Bounds on the magnetization of the extended Hubbard model on the dimerized chain at n = 1/3

Spin-½ electrons move on an infinite one-dimensional lattice with sites A and B in each cell. Each cell's bonds, with the far end's cell offset in brackets, are of two types:
  α (strong): A–B, with t = 1, V = 0.5
  β (weak): B–A(1), with t = 0.5, V = 0.25
Each site has two bonds.

  H = Σ_bonds [−t T_ij + V n_i n_j] + Σ_sites U d_i,

with T_ij = Σ_σ (c†_iσ c_jσ + h.c.), n_i = n_i↑ + n_i↓ and d_i = n_i↑ n_i↓. Here U = 4. There are n = 1/3 electrons per site, or 2/3 per cell. Let m be twice the total Sᶻ per site, and e(m) the lowest energy per site at that m. How large can m be in a ground state, with and without a field term −b m?

Bounds are rounded outwards (lower ones down, upper ones up), and the lines' intercepts down. Percentages come from the printed numbers, and the percentage of saturation is rounded up.

Lower bounds come from Anderson's argument. In a symmetry-averaged state equivalent terms have equal means, so one cell of H − μ Σ n_i − 2bSᶻ has the same mean as any cluster operator h with the same total coefficient for each type of term. That mean is at least the lowest level of h over all particle numbers. All sites are equivalent. The coefficients are optimized on the sites A0 B0 A1 B1, and then on A0 B0 A1 B1 A2 B2 A3, there with T_ij and S_i·S_j allowed on further pairs (S_i the spin at i), in 4 s a point. Sites are named by position, so B1 is site B of cell 1. Upper bounds are from matrix-product states of bond dimension up to 56. The gap between the two is given relative to the energy 0.4687 that the lowest trial state gains over uncorrelated sites, filled at random so as to minimize just the on-site terms. These have energy 0.0417.

At m = 1/9, with sites numbered from 1 as listed, the coefficients on four sites, at μ = −0.88 and b = 0.01, round to
  h = −(T_12 + T_34)/2 − 0.5 T_23 + 2.03(d_1 + d_4)/2 + 5.97(d_2 + d_3)/2 + 0.5(n_1 n_2 + n_3 n_4)/2 + 0.25 n_2 n_3 + 0.58(n_1 + n_4)/2 + 1.18(n_2 + n_3)/2 − 0.13(Sᶻ_1 + Sᶻ_4)/2 + 0.09(Sᶻ_2 + Sᶻ_3)/2.
With 0, 1, 2, … electrons the lowest levels are about 0.00, −0.321, −0.319, 0.16, 1.04, 2.92, 5.10, 9.35, 14.52. The proved minimum gives e ≥ [−0.3211 − 0.88 × 2/3 + 0.01 × 2/9]/2 ≥ −0.4528. A separate certificate, not shown, has less rounded coefficients, and its own minimum over all particle numbers gives −0.4523.

At m = 2/9, the coefficients on four sites, at μ = −0.79 and b = 0.08, round to
  h = −(T_12 + T_34)/2 − 0.5 T_23 + 1.87(d_1 + d_4)/2 + 6.13(d_2 + d_3)/2 + 0.5(n_1 n_2 + n_3 n_4)/2 + 0.25 n_2 n_3 + 0.55(n_1 + n_4)/2 + 1.03(n_2 + n_3)/2 − 0.32(Sᶻ_1 + Sᶻ_4)/2.
The levels are about 0.00, −0.403, −0.403, −0.01, 0.84, 2.64, 4.75, 9.01, 14.16. The proved minimum gives e ≥ [−0.4032 − 0.79 × 2/3 + 0.08 × 4/9]/2 ≥ −0.4472.

The table's other lower bounds, including all those on 7 sites, come from separate certificates that are not shown. Unless stated otherwise, what follows uses the better lower bound in each row. Full polarization is m = 1/3. Each certificate holds at every m, as a line of slope b below e(m).
m | lower bound, 4 sites | lower bound, 7 sites | upper bound | gap | the better bound's line
0 | −0.4528 | −0.4384 | −0.4270 | 2.4% | −0.4384
1/9 | −0.4523 | −0.4363 | −0.4253 | 2.3% | −0.4402 + 0.035m
1/6 | −0.4514 | −0.4341 | −0.4233 | 2.3% | −0.4416 + 0.045m
2/9 | −0.4472 | −0.4313 | −0.4209 | 2.2% | −0.4431 + 0.053m
1/3 | −0.4374 | −0.4237 | −0.4150 | 1.9% | –
At full polarization any large enough b will do, so no line is listed.

Without a field, no line may lie above a trial energy at the ground state's m. Here the state with m = 0 reaches −0.4270, so m ≤ (−0.4270 + 0.4431)/0.053 ≤ 0.31. That is 93% of saturation at most. By convexity and spin reversal e(0) is the minimum, so full polarization costs at least −0.4237 + 0.4270 = 0.0033 and at most −0.4150 + 0.4384 = 0.0234 per site. To beat the state with m = 0, saturation needs b ≥ (−0.4237 + 0.4270)/(1/3) ≥ 0.009.

Convexity also brackets the field that holds a given m between chords (lower limits under 0.01 are left out):
  m = 1/9: b ≤ (−0.4150 + 0.4363)/(2/9) ≤ 0.10
  m = 1/6: b ≤ (−0.4150 + 0.4341)/(1/6) ≤ 0.12
  m = 2/9: b ≤ (−0.4150 + 0.4313)/(1/9) ≤ 0.15